Weighted clusters for the spin-1 bilinear-biquadratic model on the triangle-decorated hyperoctagon lattice, J = (1, 1), b = 0.2

Spins 1 sit on the infinite hyperoctagon lattice with an extra site joined to both ends of every bond. Its 3D cell has ten sites (A1 to A4, B1 to B6), and A3(0,1,0) is A3 shifted by (0,1,0) cells. Each cell's 18 bonds form two symmetry classes:
class 1, J₁ = 1: A1–A2, A1–A3(0,1,0), A1–A4(0,0,−1), A2–A3, A2–A4, A3–A4(1,0,0) (original bonds, making a connected net)
class 2, J₂ = 1: A1–B1, A1–B2(0,1,0), A1–B4(0,0,−1), A2–B1, A2–B3, A2–B6, A3–B2, A3–B3, A3–B5, A4–B4, A4–B5(−1,0,0), A4–B6 (making a connected net)
H = Σ J [Sᵢ·Sⱼ + b (Sᵢ·Sⱼ)²] counts each bond once, with b = 0.2 and ħ = 1. Bound the ground-state energy per site, e.

Bounds are rounded outwards (lower ones down, upper ones up), and a tiny safety margin can shift even round values. Gaps and percentages come from the printed numbers.

Let c₁, c₂ be the means of ⟨S·S⟩ over each class and q₁, q₂ those of ⟨(S·S)²⟩ over each class. Then e = 0.6 c₁ + 1.2 c₂ + 0.12 q₁ + 0.24 q₂. One bond has S·S = −2, −1, 1 at total spin 0, 1, 2, with levels −1.2, −0.8, 1.2. Term by term, e ≥ −(9/5) × 1.2 = −2.1600.

Any state bounds e from above. These repeat a unit along the given cell vectors, perhaps with commuting or disjoint gates on top, so that interval arithmetic can evaluate them on the infinite lattice.
optimized unit | repeated by | e ≤
20 unentangled spins | (1,1,0) (1,0,1) (0,1,1) | −0.3424
one 10-site cluster | (1,0,0) (0,1,0) (0,0,1) | −0.5747
two 10-site clusters joined by six 3-site gates | (1,1,2) (1,0,0) (0,1,0) | −0.6504

For Anderson's cluster bound, spread one cell's total couplings, 6 for c₁, 12 for c₂, 1.2 for q₁ and 2.4 for q₂, over the matching terms in a cluster, to make an operator W. Averaged over its symmetry copies, ⟨W⟩ = 10e in the ground state, so e ≥ λ/10 for its lowest eigenvalue λ. The weights can be tuned, and other terms added with weights that cancel over equivalent places, since neither changes that average. These are six of 31 clusters tried with tuned weights, each the best trade-off of bound and simplicity in its size range, except IV, picked as a weaker contrast:
I, B1 with its two neighbours: B1, A1, A2
II, A1 with four of its six neighbours: A1, A3(0,1,0), A4(0,0,−1), B2(0,1,0), B4(0,0,−1)
III, A1 with its six neighbours: A1, A2, A3(0,1,0), A4(0,0,−1), B1, B2(0,1,0), B4(0,0,−1)
IV, B1 with its two neighbours and four further sites: B1, A1, A2, A3, A4, A3(0,1,0), A4(0,0,−1)
V, a class-2 bond with four of its five neighbours and two further sites: A1, B1, B2(0,1,0), B4(0,0,−1), A3(0,1,0), A4(0,0,−1), A2(0,1,0), A2(0,0,−1)
VI, A1 with its six neighbours and two further sites: A1, A2, B1, A3(0,1,0), A4(0,0,−1), B2(0,1,0), B4(0,0,−1), A3(−1,0,−1), A4(1,1,0)

The table has certified lower bounds on e, with the number of free weights in brackets. The gap is from a row's best bound to the best trial state's energy, relative to 1.1304, that state's depth below the infinite-temperature energy 0.48.
cluster | sites | bonds by class | equal weights | tuned weights | added pair terms | added four-site terms | gap | seconds
I | 3 | 1+2 | −1.4401 | none free | none free | not run | 70% | <0.1
II | 5 | 2+4 | −1.0490 | −0.9155 (2) | none free | none free | 23% | 0.2
III | 7 | 3+6 | −0.9338 | −0.7415 (2) | none free | none free | 8.1% | 0.3
IV | 7 | 5+2 | −1.3781 | −1.0801 (2) | −1.0794 (4) | −1.0771 (5) | 38% | 0.6
V | 8 | 4+5 | −1.1391 | −0.8022 (6) | −0.7933 (14) | −0.7863 (26) | 12% | 4
VI | 9 | 5+6 | −1.0653 | −0.7415 (10) | −0.7394 (22) | not run | 7.9% | 10
On VI, tuned weights close 78% of the gap from −1.0653 and added pair terms 0.51%. The 5 sites of II beat the 7 of IV by 0.1616.

Number the sites of III from 1 to 7. Each row's terms share its weight evenly.
for | terms | equal weight | mean in a ground state of that W | tuned weight
c₁ | 1–2, 1–3, 1–4 | 6 | −0.662 | 6
c₂ | 1–5, 1–6, 1–7 | 6 | −0.662 | 9.78
c₂ | 2–5, 3–6, 4–7 | 6 | −1.000 | 2.22
q₁ | 1–2, 1–3, 1–4 | 1.2 | 1.418 | 1.2
q₂ | 1–5, 1–6, 1–7 | 1.2 | 1.418 | 3.38
q₂ | 2–5, 3–6, 4–7 | 1.2 | 1.000 | −0.98
Equal weights let c₂ be −1.000 on 2–5 but −0.662 on the equivalent 1–5. Tuning gives these two terms the weights 0.74 and 3.3, and both means become −0.847 in a mixture of the tuned W's lowest states. For total Sᶻ = 0, 1, 2, 3, 4, W's lowest levels are −7.4174, −7.4153, −7.4153, −7.4086, −7.4086, and no other sector goes below the least of them. With these rounded weights, interval Cholesky factorization proves W ≥ −7.4175, so e ≥ −0.7418. The table's −0.7415 comes from a separate certificate, with the weights tuned to seven decimals.

The best lower bound is the table's entry for VI with added pair terms, whose certificate isn't printed. So −0.7394 ≤ e ≤ −0.6504, which is 0.3080 to 0.3970 below the unentangled state's −0.3424. Diagonalizing 10 sites with periods (1,0,0) (0,1,0) (0,0,1) gives an uncertified −0.6883.
uncertified mean | optimum of cluster VI | best trial state | difference × coefficient in e
c₁ | −0.4063 | −0.2681 | 0.0829
c₂ | −0.8495 | −0.8557 | −0.0074
q₁ | 1.3501 | 1.3749 | 0.0030
q₂ | 1.5077 | 1.5510 | 0.0104
The last column adds up to 0.0889, which differs from cluster VI's gap of 0.0890 owing to rounding.

Retuning cluster III, without added terms, at other values of b gives these bounds, beside its uncertified means:
b | e ≥ | c₁ | c₂ | q₁ | q₂
−0.4 | −2.6983 | −0.04 | −0.92 | 1.60 | 2.47
−0.2 | −1.9324 | −0.04 | −0.98 | 1.47 | 2.33
0 | −1.2851 | −0.28 | −0.93 | 1.32 | 1.69
0.4 | −0.2361 | −0.46 | −0.78 | 1.37 | 1.34
0.6 | 0.2352 | −0.44 | −0.73 | 1.35 | 1.24
1 | 1.1152 | −0.30 | −0.66 | 1.24 | 1.12
Used as a trial state at another b, the original ground state has energy e + (0.6 q₁ + 1.2 q₂)(b − 0.2), which can't be below that row's bound. Since e ≤ −0.6504, b = 0.6 gives 0.6 q₁ + 1.2 q₂ ≥ (0.2352 + 0.6504)/0.4 ≥ 2.214 and b = 0 gives 0.6 q₁ + 1.2 q₂ ≤ (−1.2851 + 0.6504)/(−0.2) ≤ 3.174.